A ground-state bootstrap for a spin-½ chain with XXZ, ZXX, YXY and Z terms

Each site n ∈ ℤ has a spin ½, with Pauli matrices Xₙ, Yₙ, Zₙ, and

H = Σₙ [−XₙXₙ₊₁Zₙ₊₂ − ZₙXₙ₊₁Xₙ₊₂ − YₙXₙ₊₁Yₙ₊₂ − Zₙ].

Without a trial state, bound ⟨YₙYₙ₊₁⟩ and the energy per site, e, in every translation-invariant ground state.

Bounds are rounded outwards (lower ones down, upper ones up). Widths and percentages come from the printed bounds.

A ground state is stationary and no local operator A can lower its energy, so ⟨[H, A]⟩ = 0 and ⟨A†[H, A]⟩ ≥ 0. Here

[H, Xₙ] = 2i(−Yₙ − Xₙ₋₂Xₙ₋₁Yₙ + Yₙ₋₂Xₙ₋₁Zₙ − YₙXₙ₊₁Xₙ₊₂ + ZₙXₙ₊₁Yₙ₊₂),
[H, Yₙ] = 2i(Xₙ + Xₙ₋₂Xₙ₋₁Xₙ − Zₙ₋₂Xₙ₋₁Zₙ − Xₙ₋₁ZₙZₙ₊₁ − Yₙ₋₁ZₙYₙ₊₁ − Zₙ₋₁ZₙXₙ₊₁ + XₙXₙ₊₁Xₙ₊₂ − ZₙXₙ₊₁Zₙ₊₂),
[H, Zₙ] = 2i(−Yₙ₋₂Xₙ₋₁Xₙ + Zₙ₋₂Xₙ₋₁Yₙ + Xₙ₋₁YₙZₙ₊₁ + Yₙ₋₁YₙYₙ₊₁ + Zₙ₋₁YₙXₙ₊₁ − XₙXₙ₊₁Yₙ₊₂ + YₙXₙ₊₁Zₙ₊₂).

A semidefinite program over locally translation-invariant density matrices on four spins gives only ⟨YₙYₙ₊₁⟩ ≥ −1. Each line adds one equation, or the real part of one inequality, rescaled and with its strings translated to the origin. It was picked for its gain and brevity, from up to 12 violated ones tried at that step. Its value at the previous optimum and the program's new bound follow.
- A = X₁ + iY₁: ⟨2Z₁ − 4X₁X₂ + 4X₁X₂Z₃ + 3Y₁X₂Y₃ + 4Z₁X₂X₃⟩ ≥ 2 (was 0.00), and now ⟨YₙYₙ₊₁⟩ ≥ −0.977.
- A = Y₁Z₂: ⟨Y₁Y₂ + X₁X₂X₃Z₄ − Y₁X₂X₃Y₄ + Y₁Y₂X₃Z₄ − Z₁X₂Z₃Z₄⟩ = 0 (was −1.06), and now ⟨YₙYₙ₊₁⟩ ≥ −0.967.
- A = Z₁Y₂: ⟨Y₁Y₂ − Y₁X₂X₃Y₄ + Z₁X₂X₃X₄ + Z₁X₂Y₃Y₄ − Z₁Z₂X₃Z₄⟩ = 0 (was −2.16), and now ⟨YₙYₙ₊₁⟩ ≥ −0.739.
- A = X₁Y₂: ⟨X₁X₂ − Y₁Y₂ − Z₁Z₂ + X₁X₃ − Z₁Z₃ + X₁X₂X₃X₄ − X₁X₂Y₃Y₄ − X₁Z₂X₃Z₄ + Y₁X₂Z₃Y₄⟩ = 0 (was 1.27), and now ⟨YₙYₙ₊₁⟩ ≥ −0.719.

Starting afresh from ⟨YₙYₙ₊₁⟩ ≤ 1:
- A = Y₁ + iZ₁: ⟨Z₁ − 2X₁Z₂ − 2Z₁X₂ − 2X₁Z₃ − 2Y₁Y₃ − 2Z₁X₃ + 5X₁X₂Z₃ + 4Y₁X₂Y₃ + 5Z₁X₂X₃⟩ ≥ 0 (was −2.00), and now ⟨YₙYₙ₊₁⟩ ≤ 0.986.
- A = Z₁Y₂: ⟨Y₁Y₂ − Y₁X₂X₃Y₄ + Z₁X₂X₃X₄ + Z₁X₂Y₃Y₄ − Z₁Z₂X₃Z₄⟩ = 0 (was 1.63), and now ⟨YₙYₙ₊₁⟩ ≤ 0.982.
- A = 2X₁ + iY₁: ⟨5Z₁ − 8X₁X₂ + 7X₁X₂Z₃ + 9Y₁X₂Y₃ + 7Z₁X₂X₃⟩ ≥ 4 (was 2.06), and now ⟨YₙYₙ₊₁⟩ ≤ 0.964.
- A = Y₁X₂: ⟨X₁X₂ − Y₁Y₂ − Z₁Z₂ + X₁X₃ − Z₁Z₃ + X₁X₂X₃X₄ − Y₁Y₂X₃X₄ + Y₁Z₂X₃Y₄ − Z₁X₂Z₃X₄⟩ = 0 (was −1.52), and now ⟨YₙYₙ₊₁⟩ ≤ 0.945.

Starting afresh from e ≤ 2.122:
- A = 2X₁X₂ + iX₁Y₂: ⟨10Z₁ − 8X₁X₂ − 4Z₁Z₂ + 12X₁X₂Z₃ + 17Y₁X₂Y₃ + 10Z₁X₂X₃ − 4X₁X₂Z₃Z₄ − 4Y₁X₂Y₃Z₄⟩ ≥ 4 (was −31.85), and now e ≤ 0.412.
- A = X₁Y₂ + 2iY₁Y₂: ⟨10Z₁ − 4X₁X₂ − 4Z₁Z₂ + 12X₁X₂Z₃ + 9Y₁X₂Y₃ + 10Z₁X₂X₃ − 4Z₁X₂X₃Z₄ − 4Z₁Z₂X₃X₄⟩ ≥ 4 (was −5.82), and now e ≤ 0.222.
- A = Y₂ + 2Z₁Y₂: ⟨5Z₁ + 4X₁X₂ + 4Z₁Z₂ + 7X₁X₂Z₃ + 9Y₁X₂Y₃ + 15Z₁X₂X₃ + 4Z₁X₂X₃Z₄ + 4Z₁Z₂X₃X₄⟩ ≥ 0 (was −9.56), and now e ≤ 0.029.

The state may be averaged over complex conjugation and over the Pauli strings that commute with H, which settles many equations. With the remaining ones that fit the window (for single strings A within it), and the inequalities of all A on k adjacent spins, the bounds are as follows. Widths are those of e, relative to the estimate |e| ≈ 1.86602 from the trial state below.

spins | k | equations | ⟨YₙYₙ₊₁⟩ | e | width / |e| | time
3 | 1 | 1 | −1 to 1 | −2.432 to 0.220 | 142% | 0.04 s
4 | 2 | 5 | −0.680 to 0.745 | −2.122 to −0.127 | 107% | 0.1 s
5 | 3 | 22 | −0.458 to 0.557 | −1.938 to −0.807 | 61% | 2 s
6 | 3 | 92 | −0.378 to 0.516 | −1.886 to −0.878 | 54% | 20 s

A matrix-product state of bond dimension 32 has ⟨YₙYₙ₊₁⟩ = −0.1623 and proves e ≤ −1.86602. On five spins:

conditions | ⟨YₙYₙ₊₁⟩
equations only | −0.706 to 0.867
equations, k = 1 | −0.658 to 0.772
equations, k = 2 | −0.632 to 0.692
equations, k = 3 | −0.458 to 0.557
e ≤ −1.86602 only | −0.365 to 0.231
equations, k = 3, e ≤ −1.86602 | −0.222 to 0.054

The interval from commutators, of width 1.015, is 1.7 times wider than the one from the trial energy, of width 0.596. On five spins positivity alone gives e ≥ −1.938, and commutators add nothing to these digits. Without a trial state, the best bounds are −0.378 ≤ ⟨YₙYₙ₊₁⟩ ≤ 0.516 and −1.886 ≤ e ≤ −0.878. They come from the first table's row for six spins. The programs' certificates are not printed.